Frustrating spins 1 on a triangular cupola

All 9 sites have spin s = 1. H = Σ J Sᵢ·Sⱼ over 15 bonds:
J = 4 on 2–7, 4–8, 6–9
J = 3 on 1–2, 1–6, 2–3, 3–4, 4–5, 5–6
J = x on 1–7, 3–8, 5–9, 7–8, 7–9, 8–9
As x rises from 0, bound the first point x* at which the ground state's total spin changes.

Bounds are rounded outwards (lower ones down, upper ones up), and the intercepts and slopes of the states' lines are rounded up. Percentages come from the printed bounds.

Write H = A + xB. For x ≤ 0, Lieb–Mattis applies to the sublattices {1,3,5,7,8,9} and {2,4,6}, of spins 6×1 = 6 and 3×1 = 3, so S = 3. Let E be the lowest energy with S = 3, and F that of the other 9 sectors. Certified diagonalization (0.5 s) gives, at x = 0:
S | multiplets | energy ≥ | slope ⟨B⟩ ≤
0 | 232 | −32.296 | −0.127
1 | 603 | −34.325 | 0.108
2 | 750 | −36.925 | 1.801
3 | 672 | −39.395 | 5.097
4 | 468 | −31.705 | 5.396
5 | 258 | −22.482 | 5.576
6 | 111 | −11.792 | 5.649
The 3 sectors left out have energy ≥ 0.658.

Split B into solvable pieces, with S(…) summing spins:
  S₇·S(1,8) ≥ −1×(2 + 1) = −3; likewise S₈·S(3,9) and S₉·S(5,7)
So B ≥ −3×3 = −9. By Weyl, F ≥ −36.925 − 9x while E's state at x = 0 gives E ≤ −39.394 + 5.097x, so x* ≥ 2.469/14.097 ≥ 0.175.

E and F are concave, so they lie above their chords and below their states' lines ⟨A⟩ + x⟨B⟩. The spin holds while one of E's lines is under F's chords, and has changed once one of F's lines is under E's chords. A coarse scan first finds the spin changed at x = 1.5, so start there.
x = 1.5: E ≥ −32.794 with line −37.671 + 3.253x, and F ≥ −36.205 (S = 1) with line −32.955 − 2.165x.
  −39.394 + 5.097x minus F's chord is −2.469 at 0 and 4.4565 at 1.5, so x* ≥ 1.5×2.469/6.9255 ≥ 0.53.
  S = 2's line from x = 0, −36.924 + 1.801x, minus E's chord is 2.471 at 0 and −1.4285 at 1.5, so x* ≤ 1.5×2.471/3.8995 ≤ 0.96.
x = 0.7: E ≥ −35.992 with line −39.188 + 4.567x, and F ≥ −36.028 (S = 2) with line −36.628 + 0.859x.
  −39.188 + 4.567x minus F's chord is −2.263 at 0 and 0.0369 at 0.7, so x* ≥ 0.7×2.263/2.2999 ≥ 0.6887.
  −36.628 + 0.859x minus E's chord is 2.767 at 0 and −0.0347 at 0.7, so x* ≤ 0.7×2.767/2.8017 ≤ 0.6914.
x = 0.69: E ≥ −36.0374 with line −39.1955 + 4.5771x, and F ≥ −36.0359 (S = 2) with line −36.6356 + 0.8692x.
  [0, 0.69] is safe: at worst, at 0.69, −36.037 < −36.036.
  −39.1955 + 4.5771x minus F's chord is −0.001401 at 0.69 and 0.03647 at 0.7, so x* ≥ 0.69 + 0.01×0.001401/0.037871 ≥ 0.6903.
  −36.6356 + 0.8692x minus E's chord is 0.001548 at 0.69 and −0.03516 at 0.7, so x* ≤ 0.69 + 0.01×0.001548/0.036708 ≤ 0.6905.

So 0.6903 ≤ x* ≤ 0.6905. The width is 0.029% of the lower end, and Weyl's bound reached 25% of that end. To first order in x, S = 2 would cross at (−36.925 + 39.395)/(5.097 − 1.801) ≈ 0.749. Classical spins start to cant near 0.541. Further diagonalization finds a ground state with S = 2 at x = 0.692; S = 1 at x = 1.5; S = 0 at x = 3, 4.5, 6, 9, 15 and 30.